Freezing one spin at a time: a lower bound for two tetrahedra that share a corner in the Hubbard model

The seven sites have one orbital each, and the 12 bonds are 1–2–3–4, 5–6–7, 1–3, 1–4, 1–5, 1–6, 1–7, 2–4 and 5–7. The Hamiltonian is H = −t Σ hᵢⱼ + U Σ nᵢ↑nᵢ↓, where hᵢⱼ = Σσ (c†ᵢσ cⱼσ + h.c.) hops along a bond. Here t = 1 and U = 6, so energies are in units of t.

We bound E₀, the lowest energy of this finite lattice model with four electrons, from below using only 7×7 matrices.

Bounds are rounded outwards (lower ones down, upper ones up, after a tiny safety margin that can shift even round values), unless marked “about”. Gaps and percentages come from the printed numbers.

The one-electron levels are −3.646, −2, 1 (four times) and 1.646, so four free electrons close a shell below a gap of 3.000. Minimizing the one-body part and the interaction separately gives about −11.29. From above, the best determinant found gives −7.8600 and a Lanczos vector of spin 0 over 441 determinants gives E₀ ≤ −9.1736, a correlation energy of 1.3136.

Every multiplet has a state with two electrons of each spin. Write H = H↑ + H↓, where H↑ has the up spins' one-body terms and half of the interaction. The down electrons don't move in H↑ (a Falicov–Kimball model), so its minimum is found by freezing them on two sites, raising those by 3, and filling the lowest two levels. H↓ has the same minimum. There are 21 patterns, in 3 symmetry classes, and all were bounded in interval arithmetic in <0.01 s. A bond is cut if just one of its ends holds a frozen electron.

frozen on | equivalent patterns | bonds cut | moving electrons there | energy ≥
{2, 5} | 9 | 6 | 0.19 | −4.6481
{2, 3} | 6 | 4 | 0.22 | −4.5274
{1, 2} | 6 | 7 | 0.25 | −4.4562

With {2, 5} frozen, the filled levels are −3.199 and −1.449, and the next is 1.000. Before rounding, the filled levels add up to the table's first energy, so E₀ ≥ 2×(−4.6481) = −9.2962. That closes 94% of the distance from −11.29 to the upper bound and leaves 9.3% of the correlation energy.

Nothing yet makes the frozen and the moving electrons share one density, as the two spins do at Sᶻ = 0 in any multiplet. Adding Σ wᵢ(nᵢ↑ − nᵢ↓) to H↑ and subtracting it from H↓ leaves H unchanged, and keeps the halves mirror images. A moving electron now pays wᵢ and a frozen one −wᵢ. The table gives mean densities per spin and site for the pattern above, each rounded on its own, and tuned values of w, with w₁ = 0.

equivalent sites | frozen | moving | trial state | w
1 | 0 | 0.36 | 0.29 | 0
2, 3, 4, 5, 6, 7 | 1/3 | 0.27 | 0.29 | −0.16

lowest patterns now | bonds cut | filled levels' sum ≥ | Σw over the pattern | energy ≥
{1, 2} | 7 | −4.7526 | −0.16 | −4.5926
{2, 5} | 6 | −4.9120 | −0.32 | −4.5920
{2, 3} | 4 | −4.7874 | −0.32 | −4.4674

So E₀ ≥ 2×(−4.5926) = −9.1852, and the gap shrinks by 91%, to 0.88% of the correlation energy. For other U and electron numbers N the same steps give:

U | N | a lowest pattern at w = 0 | bonds cut | E₀ ≥ | with tuned w | E₀ ≤ (determinant)
−4 | 4 | {2, 5} | 6 | −14.580 | −14.548 | −13.582
0.5 | 4 | {2, 5} | 6 | −11.024 | −11.020 | −11.005
2 | 4 | {2, 5} | 6 | −10.364 | −10.337 | −10.147
4 | 4 | {2, 5} | 6 | −9.735 | −9.668 | −9.003
8 | 4 | {2, 5} | 6 | −8.978 | −8.836 | −6.906
16 | 4 | {2, 5} | 6 | −8.280 | −8.073 | −5.233
6 | 2 | {2} | 3 | −6.914 | −6.675 | −6.306
6 | 6 | {2, 3, 5} | 7 | −6.056 | −5.985 | −4.490
6 | 8 | {1, 2, 3, 4} | 3 | −0.727 | −0.057 | 1.561
6 | 10 | {1, 2, 3, 5, 6} | 6 | 12.843 | 13.279 | 13.355